A moment bootstrap for the infinite-U Hubbard model on the honeycomb lattice at n = 3/8

Spin-½ electrons move on an infinite two-dimensional lattice with sites A and B in each cell, and the operators c are projected so that no site is doubly occupied. Each cell's bonds, with the far end's cell offset in brackets, are A–B, B–A(1,0), B–A(0,1). Each site has three bonds.

  H = −Σ_bonds t T_ij,

with T_ij = Σ_σ (c†_iσ c_jσ + h.c.) and n_i = n_i↑ + n_i↓. Here t = 1. There are n = 3/8 electrons per site, or 3/4 per cell, and e is the ground-state energy per site. Which families of operators raise the lower bound on e most?

Bounds on e are rounded outwards (lower ones down, upper ones up), and a tiny safety margin can shift even round values. Gaps and percentages come from the rounded bounds.

For any operators O_a, the matrix ⟨O_a† O_b⟩ is positive semidefinite. The expectation values (moments) of a ground state averaged over the symmetries of H obey this. So the least energy of all symmetric moments that do, and that have the given density, is a lower bound, which a sum of squares certifies. Sites are named by position, so B10 is site B of cell (1,0). The equation of motion
  [c↑(A11), H] = −[c↑(B01) + c↑(B10) + c↑(B11)] + 0.5 n(A11) [c↑(B01) + c↑(B10) + c↑(B11)] − (S(A11)·σ [c(B01) + c(B10) + c(B11)])↑
suggests which O to try, with S_i the spin at i and σ the Pauli matrices.

Positive density matrices on single bonds, kept throughout, give e ≥ −1.1251. At that optimum the amplitudes g = ⟨c†_i↑ c_j↑⟩ around a site have Σg² = 3 × 0.1875² ≈ 0.105, within Pauli's limit ⟨n↑⟩(1 − ⟨n↑⟩) = 0.1875 × 0.8125 ≈ 0.152. Operators are taken from windows: those of radius 0 to 4, counted in bonds, around the sites A00 B00 hold 2, 6, 14, 24 and 38 sites. Taking as O every c_i and c†_i in the largest window gives −0.8575. That optimum has Σg² = 3 × 0.143² ≈ 0.061. The site is empty, spin up or spin down with probabilities 0.625, 0.1875 and 0.1875, and Cauchy–Schwarz limits Σg² to 0.625 × 0.1875 ≈ 0.117. With windows of radius 0, 1, 2, 3 and 4 this bound is −1.1251, −0.9827, −0.8937, −0.8697 and −0.8575.

Upper bounds come from trial states. Uncorrelated sites, filled at random, have energy 0. A Fermi sea with one fixed spin direction on each site (a net spin of 0.19 per site) gives e ≤ −0.6975. Separate strips holding 11/12 of the bonds, in matrix-product states of bond dimension 50, give e ≤ −0.6628. A gap is the distance from a lower bound to −0.6975, relative to the energy 0.6975 gained over the uncorrelated sites.

Each round now tries every remaining family and keeps the best. One-site operators fill the window of radius 4, and the others that of radius 3, which has 27 bonds. Here a pair i, j is a bond; a triple i, j, k is any three connected sites; l is two bonds from i; ñ_i = n_i − 2/3. Adjoints and all spin components are included. The 5-site ρ is the density matrix of the sites A01 B01 A10 B10 A11. A ground state also has ⟨[H, O]⟩ = 0, which is tried for number-conserving O of low degree whose equation needs no new moments. Trials above a size limit were skipped. Each entry is the rise of the rounded lower bound, in percent of the distance 0.1600 from −0.8575 to the upper bound, and 0 stands for anything under 0.05.
family | new moments at first | round 1 | round 2 | round 3 | round 4
{n_i, S_i, c†_i c_j} | 172 | 14.9 | 1.1 | 1.4 | 0.1
c_i c_j | 40 | 0 | 0.3 | 0 | 0
ñ_i c_j | 112 | 21.5 | 4.3 | 3.3 | kept
S_i c_j | 173 | 39.4 | kept | kept | kept
S_i S_j | 59 | 0 | 0 | 0 | 0
ñ_i ñ_j | 21 | 0 | 0 | 0 | 0
ñ_i ñ_j c_k | 528 | 0 | 1.8 | not tried | not tried
S_i c_l | 467 | 12.3 | 10.8 | kept | kept
S_i S_l | 169 | 0 | 0 | 0 | 0
5-site ρ | 242 | 0 | 3.4 | 1.9 | 0.8
⟨[H, O]⟩ = 0 | 0 | no equations | no equations | no equations | 0
Once S_i c_j is in, the gain from 5-site ρ grows from 0% to 3.4%. Once S_i c_j is in, the gain from ñ_i ñ_j c_k grows from 0% to 1.8%. Most of what ñ_i c_j offered in round 1 is also supplied by S_i c_j. Most of what {n_i, S_i, c†_i c_j} offered in round 1 is also supplied by S_i c_j.

In the ladder each row adds to those above it. The last columns are some uncertified means at one optimum. Sums and limits use their unrounded values.
added | moments | largest matrix | seconds for this solve alone | lower bound | gap | T_ij | S_i·S_j | Σg² | its Cauchy–Schwarz limit
bonds only | 4 | 2 | <0.1 | −1.1251 | 61% | 0.750 | 0.000 | 0.105 | 0.117
c_i | 26 | 38 | <0.1 | −0.8575 | 23% | 0.572 | −0.009 | 0.061 | 0.117
S_i c_j | 199 | 92 | 0.5 | −0.7945 | 14% | 0.530 | 0.008 | 0.053 | 0.117
S_i c_l | 992 | 188 | 12 | −0.7773 | 11% | 0.518 | −0.012 | 0.050 | 0.117
ñ_i c_j | 1361 | 242 | 20 | −0.7720 | 11% | 0.515 | −0.014 | 0.050 | 0.117
5-site ρ | 1548 | 242 | 26 | −0.7708 | 11% | 0.514 | −0.012 | 0.050 | 0.117

From the bound −0.7708 after round 4, leaving out c_i costs 0.0780; S_i c_j costs 0.0288; S_i c_l costs 0.0149; ñ_i c_j costs 0.0035; 5-site ρ costs 0.0012.

Result: −0.7708 ≤ e ≤ −0.6975, a gap of 11%.